Seven s and d bosons between the U(5), O(6) and SU(3) limits: the lowest L = 6 level

In the interacting boson model of a nucleus, seven bosons occupy one s and five d states. With n_d the number of d bosons, d̃_m = (−1)^m d_(−m) and T_k = [d† × d̃] coupled to rank k,
H = 25 n_d − Q·Q − n_d², Q = d†s + s†d̃ − 0.6 (√7/2) T₂,
in units of the quadrupole strength. Bound E, the lowest energy with angular momentum L = 6.

After allowing for any numerical error, bounds are rounded outwards (lower ones down, upper ones up), and gaps come from the printed numbers. In the pair matrices, diagonal elements are rounded down, and the others away from zero.

Q = 0.4 Q′ + 0.6 Q″ mixes generators of O(6) and SU(3), so Q·Q = 0.4 Q′·Q′ + 0.6 Q″·Q″ − 0.42 T₂·T₂. In the labels σ of O(6) and τ of O(5), Q′·Q′ = σ(σ + 4) − τ(τ + 3), while Q″·Q″ = C/2 − 3L(L + 1)/8 with the SU(3) Casimir C = λ² + μ² + λμ + 3λ + 3μ, and T₂·T₂ = [4n_d(n_d + 5) − 4τ(τ + 3) + L(L + 1)]/14. So at L = 6, H = f − 0.4 σ(σ + 4) − 0.3 C, with f = 25.6 n_d − 0.88 n_d² + 0.28 τ(τ + 3) + 10.71, and E is at least the sum of the parts' minima. This L allows τ = 3, 4, 5, 6, 7 with n_d = τ, τ + 2, …, and f is least at n_d = 3, τ = 3. With σ ≤ 7 and C ≤ 14·17 (at λ = 14, μ = 0), E ≥ 84.63 − 30.8 − 71.4 ≥ −17.57. The first two parts both conserve τ, and together are tridiagonal in n_d, since σ(σ + 4) = 7·11 − P†P with P = d̃·d̃ − s². At τ = 3 the diagonal is (58.63, 100.55, 141.83) and the off-diagonal −0.4·(√264, √104), with no eigenvalue below 57.64. Next, τ = 4 has none below 77.87, τ = 5 none below 97.67 and τ = 6 none below 116.95, nor does the remaining τ. So E ≥ 57.64 − 71.4 ≥ −13.76.

H is also a sum over 21 pairs, once one-body terms are shared among 6 partners. On the pair states (s², d²) of spin 0, (sd, d²) of spin 2 and d² of spin 4, the pair Hamiltonian, rounded so that its lowest eigenvalues can only fall, is [−1.6667, −4.4722; −4.4722, 4.1966], [0.895, 2.245; 2.245, 5.7266] and 5.0966, with lowest eigenvalues ≥ −4.0825, 0.0129 and 5.0966. So E ≥ 21·(−4.0825) ≥ −85.74. Fixing ⟨L·L⟩ = 42 gives −28.63. That optimum is no state, since its unrounded moments give ⟨|d†s − s†d̃|²⟩ ≈ −11.

Squares of one-body operators can't be negative, so they can be subtracted from H first, as can any multiple of L·L − 42, which vanishes in this sector. The best choice, rounded, is O₁†·O₁ + 0.69 (L·L − 42), with O₁ = −0.4 d†s + 1.2 s†d̃ + 0.1 (√7/2) T₂. The pair matrices become [−0.5534, −2.3256; −2.3256, 11.9558], [−0.3913, 2.0954; 2.0954, 9.3883] and −0.9192, with lowest eigenvalues ≥ −0.9718, −0.8214 and −0.9192. So E ≥ 21·(−0.9718) ≥ −20.41. Unrounded, the bound is −19.74. Reoptimized, it falls to −28.63 without the squares of rank 2, while any other one kind can be left out to these digits.

The lowest L = 6 states of the three symmetry limits, and diagonalization (31 states), give upper bounds. The relaxations' moments are uncertified.
source | bound on E | ⟨n_d⟩ | ⟨n_d²⟩ | ⟨Q·Q⟩
U(5) vibrator | ≤ 16.04 | 3.00 | 9.00 | 49.97
O(6) γ-soft rotor | ≤ 14.90 | 3.75 | 15.11 | 63.74
SU(3) rotor | ≤ 19.14 | 4.85 | 24.72 | 77.30
diagonalization | ≤ 2.97 | 3.52 | 13.07 | 72.00
with squares (30 ms) | ≥ −19.74 | 1.92 | 11.61 | 56.22
pairs and L·L (20 ms) | ≥ −28.63 | 2.22 | 15.55 | 68.62
So −13.76 ≤ E ≤ 2.97, with the lower bound from the tridiagonal matrices. Relative to the quadrupole energy 72.00, the gaps are 29% for the separate Casimirs, 23% for the tridiagonal bound, 44% for pairs with ⟨L·L⟩ fixed and 32% with squares. Those last two fix only the mean of L·L, and mixing 1/5 of the true L = 14 level into the L = 0 one meets that at the energy (1/5)·107.03 + (4/5)·(−47.77) ≈ −16.81, which no positivity condition could exclude.

Two lower bounds and the upper bound, for even L up to 8:
L | tridiagonal | with squares | E ≤
0 | −86.95 | −48.58 | −47.77
2 | −64.39 | −44.52 | −34.08
4 | −39.96 | −34.94 | −17.11
6 | −13.76 | −19.74 | 2.97
8 | 14.12 | 1.09 | 25.76
E(2) − E(0) lies between 3.25 and 14.50, and the ratio [E(4) − E(0)]/[E(2) − E(0)] between 0.93 and 9.44.